Band bottom of a rhombohedral array of antidots with space group R3̄m

A particle in the infinite continuum has H = −∇²/(4π²) + V. The cell is spanned by two unit vectors 120° apart and a perpendicular one of length 2, with extra translations (2/3, 1/3, 1/3) and (1/3, 2/3, 2/3). With centres in fractional coordinates, V = 6 in balls of radius 0.18 centred at (0, 0, 13/60) and (0, 0, 47/60); and V = 0 elsewhere. Bound its least energy E₀.

Bounds are rounded outwards (lower ones down, upper ones up), and each term in a sum's upper bound is rounded up. Percentage widths come from the printed numbers.

The balls fill f = 6×(4π/3)×0.18³/(2×√3/2) ≈ 0.0846246 of the cell. So ⟨V⟩ ≈ 0.5077, its variance is σ² ≈ 2.7887, and 0 ≤ E₀ ≤ 0.508. Wave vectors are listed in the reciprocal basis, so exp(2πi G·r) is periodic for integers G = (h, j, l) with j + l − h divisible by 3, and |G|² = (4/3)[h² + hj + j² + 0.1875l²]. The ground state is periodic, and every wave but the constant has kinetic energy t = |G|² ≥ 19/12. Temple's bound is ⟨V⟩ − σ²/(19/12 − ⟨V⟩) ≥ −2.09, no better than min V. Capping all those t at 19/12 lowers H to 19/12 + V minus 19/12 times the projector on the constant. So E is a lower bound if 19/12 + V − E is positive, with harmonic mean at least 19/12. At E = 0.107 that mean is 1/(0.0846246/(19/12 + 5.893) + 0.9153754/(19/12 − 0.107)) ≈ 1.5839.

The Fourier coefficients are V(G) = V f F S, where F = 3(sin x − x cos x)/x³ at x = 2π|G| × radius, and S is the mean of exp(−2πi G·r) over the centres. Let w sum |V(G)|² over a set of equivalent G, so that by Parseval the w total σ². Off the constant, H ≥ t, so by the Schur complement any E below 19/12 with Σ w/(t − E) ≤ ⟨V⟩ − E is a lower bound. Try E = −0.163, with F and w calculated from unrounded values:

G | count | t | x | F | S | w | w/(t + 0.163) ≤
(1, 0, 1) | 6 | 19/12 | 1.42 | 0.812 | 0.208 | 0.04404 | 0.0253
(0, 0, 3) | 2 | 2.25 | 1.70 | 0.740 | −0.588 | 0.0976 | 0.0405
(0, 1, 2) | 6 | 7/3 | 1.73 | 0.732 | −0.914 | 0.6911 | 0.2769
(1, 1, 0) | 6 | 4 | 2.26 | 0.573 | 1 | 0.50874 | 0.1223
(1, 0, 4) | 6 | 16/3 | 2.61 | 0.465 | 0.669 | 0.1495 | 0.0272
(0, 2, 1) | 6 | 67/12 | 2.67 | 0.446 | 0.208 | 0.0133 | 0.0024
(1, 1, 3) | 12 | 6.25 | 2.83 | 0.398 | −0.588 | 0.1692 | 0.0264
(2, 0, 2) | 6 | 19/3 | 2.85 | 0.392 | −0.914 | 0.1985 | 0.0306

The remaining 0.9167, or 33% of σ², has t ≥ 91/12 and adds at most 0.1184. The total, 0.6700, is under ⟨V⟩ − E ≥ 0.6707, so E₀ ≥ −0.163, which is worse than 0.107, and even than min V.

Now keep all waves below t = Λ, and write [g] for a function's matrix in them. Schur's bound subtracts ([V²] − [V]²)/(Λ − E) from [V]. Capping the kinetic energy at Λ replaces [V] by [1/(Λ + V − E)]⁻¹ − Λ + E, since a positive g is at least [1/g]⁻¹. Either way, E is a lower bound if t plus that matrix has no eigenvalue below E.

waves | Λ | Ritz (upper) | Schur | capped | width/(⟨V⟩ − E₀) | time
1 | 19/12 | 0.51 | −0.71 | 0.10 | 145% | 5 ms
15 | 4 | 0.281 | 0.016 | 0.181 | 35% | 5 ms
51 | 91/12 | 0.234 | 0.191 | 0.205 | 10% | 9 ms
155 | 16 | 0.231 | 0.212 | 0.216 | 5.3% | 40 ms
391 | 30.25 | 0.2267 | 0.2210 | 0.2215 | 1.8% | 0.3 s
999 | 667/12 | 0.2259 | 0.2233 | 0.2235 | 0.85% | 2.8 s

So 0.2235 ≤ E₀ ≤ 0.2259. The table's percentages take ⟨V⟩ − E₀ as 0.2818. From 155 waves on, the width falls about as Λ^−1.5. The Ritz state has kinetic energy 0.12, and 1.7% of its weight in the balls, which fill 8.5%.

Second-order perturbation theory has Σw/t ≈ 0.0278 + 0.0434 + 0.2962 + 0.1272 + 0.0280 + 0.0024 + 0.0271 + 0.0313, plus at most 0.1209. Its energy, in [−0.197, −0.075], is provably too low.

At other strengths:

V scaled by | ⟨V⟩ | capped, one wave | E₀ from 391 waves
−1 | −0.508 | −4.592 | [−2.270, −2.215]
0.25 | 0.127 | 0.066 | [0.0962, 0.0970]
1 | 0.508 | 0.107 | [0.2215, 0.2267]
4 | 2.031 | 0.126 | [0.334, 0.357]